Building a superpotential for the smeared Cornell potential for strangeonium, one function at a time

In the continuum in three dimensions, H = −2∇² + V(r), in GeV and GeV⁻¹, for two quarks of mass 0.5, with V(r) = −0.6 erf(2r)/r + 0.18r. Bound the lowest level E with ℓ = 0 and with ℓ = 1 by factorizing H. Errors are relative to the kinetic energy.

Bounds are rounded outwards (lower ones down, upper ones up). Errors come from the printed numbers, unless stated otherwise.

For ℓ = 0 and any φ(r), let A = d/dr − 1/r + φ. On reduced radial functions H = 2A†A + L, where L = V + 2(φ′ + 2φ/r − φ²), so E ≥ inf L (Barta), as A†A ≥ 0. If the solution of Au = 0 has a finite norm and energy, it gives the upper bound ⟨L⟩. Maximizing inf L is a convex problem. Of 32 candidate terms, each step adds the one that does best and can be rounded and proved in interval arithmetic, with near ties going to the shorter formula. A few of the others, picked by rank, are compared with it, using unrounded and uncertified optima. The tables give each step's bounds, L at a few radii, and the time to round and prove the lower bound. Errors are measured from the middle of the node count's interval.

1. Alone, √r leaves an error of 4.1%. Using √(1 + r) instead would make it 3.5 times as large, and using r/√(1 + r²) instead would make it 8.3 times as large. With φ = 0.25√r, L = 1.25/√r + 0.055r − 0.6 erf(2r)/r ≥ 0.686, tightest at r ≈ 2.9. Here u = r exp(−r^(3/2)/6).
2. Adding r/√(4 + r²) removes 63% of the error. That gain would be 93% as large with r e^(−0.5r), 2.1% with 1/(5 + r) and under 1% with 1/r. With φ = 0.3√r − 0.096r/√(4 + r²), L = 1.5/√r − 0.6 erf(2r)/r − 0.576/√(4 + r²) + 0.1152r^(3/2)/√(4 + r²) − 0.018432r²/(4 + r²) + 0.192r²/(4 + r²)^(3/2) ≥ 0.6963, tightest at r ≈ 2.6. Here u = r exp(0.096√(4 + r²) − 0.2r^(3/2)).
3. Adding r/√(100 + r²) removes 40% of the error. That gain would be 90% as large with r e^(−0.5r), 8.3% with 1/(5 + r) and under 1% with 1/r. With φ = 0.28√r − 0.076r/√(4 + r²) + 0.057r/√(100 + r²), φ′ = 0.14/√r − 0.304/(4 + r²)^(3/2) + 5.7/(100 + r²)^(3/2) and L ≥ 0.6987, tightest at r ≈ 4.1.
4. Adding r/(1 + r²) removes 50% of the error. That gain would be 69% as large with r/√(1 + r²). With φ = 0.08√r + 0.086r/√(4 + r²) + 0.667r/√(100 + r²) + 0.1131r/(1 + r²), φ′ = 0.04/√r + 0.344/(4 + r²)^(3/2) + 66.7/(100 + r²)^(3/2) − 0.1131(1 + r)(r − 1)/(1 + r²)² and L ≥ 0.7005, tightest at r ≈ 0.68, 2.2 and 4.9.

A validated node count gives 0.7023134 < E < 0.7023135, with a kinetic energy near 0.399.
step | lower | error | upper | error | L(0.5) | L(1.6) | L(2.9) | L(4.6) | L(8) | time
1 | 0.686 | 4.1% | 0.70271 | 0.099% | 0.784 | 0.701 | 0.687 | 0.705 | 0.807 | 10 ms
2 | 0.6963 | 1.5% | 0.70247 | 0.039% | 0.8548 | 0.6991 | 0.6964 | 0.6974 | 0.7062 | 50 ms
3 | 0.6987 | 0.91% | 0.702396 | 0.021% | 0.8094 | 0.6991 | 0.6990 | 0.6989 | 0.7087 | 70 ms
4 | 0.7005 | 0.45% | 0.702329 | 0.0039% | 0.7110 | 0.7020 | 0.7012 | 0.7008 | 0.7287 | 0.1 s

Refitting without one term multiplies the final unrounded error by 2.4 (√r), 1.3 (r/√(4 + r²)), 2.1 (r/√(100 + r²)) and 1.9 (r/(1 + r²)). At step 4 the dual optimum (uncertified), the lowest-energy distribution that these terms can't rule out, puts probabilities 0.065, 0.566 and 0.369 at r ≈ 0.682, 2.20 and 4.88. Its ⟨r⟩ ≈ 3.09 and ⟨V⟩ ≈ 0.302 compare with the true 3.09 and 0.303.

For ℓ = 1, L = V + 2(φ′ + 4φ/r − φ²).

1. Alone, √r leaves an error of 6.7%. Using √(1 + r) instead would make it 1.6 times as large, and using r/√(4 + r²) instead would make it 3.2 times as large. With φ = 0.23√r, L = 2.07/√r + 0.0742r − 0.6 erf(2r)/r ≥ 1.175, tightest at r ≈ 4.7. Here u = r² exp(−23r^(3/2)/150).
2. Adding r/(400 + r²) removes 95% of the error. That gain would be 98% as large with r e^(−0.0025r²). With φ = 0.1435√r + 16.16r/(400 + r²), L = 1.2915/√r + 0.1388155r − 0.6 erf(2r)/r + 161.6/(400 + r²) − 9.27584r^(3/2)/(400 + r²) − 586.9312r²/(400 + r²)² ≥ 1.2066, tightest at r ≈ 5.0. Here u = r² (400 + r²)^(−8.08) exp(−287r^(3/2)/3000).
3. Adding r/√(400 + r²) removes 61% of the error. That gain would be 82% as large with r e^(−r²). With φ = 0.1442√r + 10r/(400 + r²) + 0.2956r/√(400 + r²), L = 1.2978/√r + 0.13841272r − 0.6 erf(2r)/r + 2.956/√(400 + r²) − 0.17050208r^(3/2)/√(400 + r²) + 100/(400 + r²) − 5.768r^(3/2)/(400 + r²) − 0.17475872r²/(400 + r²) − 12.4152r²/(400 + r²)^(3/2) − 240r²/(400 + r²)² ≥ 1.20761, tightest at r ≈ 0.85, 3.5 and 6.8.

A validated node count gives 1.20826663 < E < 1.20826664, with a kinetic energy near 0.500.
step | lower | error | upper | error | L(1) | L(3) | L(4.6) | L(6.5) | L(10) | time
1 | 1.175 | 6.7% | 1.2097 | 0.29% | 1.547 | 1.218 | 1.176 | 1.202 | 1.337 | 10 ms
2 | 1.2066 | 0.33% | 1.208290 | 0.0047% | 1.2093 | 1.2078 | 1.2067 | 1.2076 | 1.2383 | 50 ms
3 | 1.20761 | 0.13% | 1.2082695 | 0.00057% | 1.20964 | 1.20783 | 1.20795 | 1.20766 | 1.2188 | 80 ms

At step 3 the dual optimum (uncertified), the lowest-energy distribution that these terms can't rule out, puts probabilities 0.011, 0.602 and 0.387 at r ≈ 0.858, 3.46 and 6.84. Its ⟨r⟩ ≈ 4.74 and ⟨V⟩ ≈ 0.707 compare with the true 4.75 and 0.708.

These factorizations alone put the excitation energy between 0.5052 and 0.5078.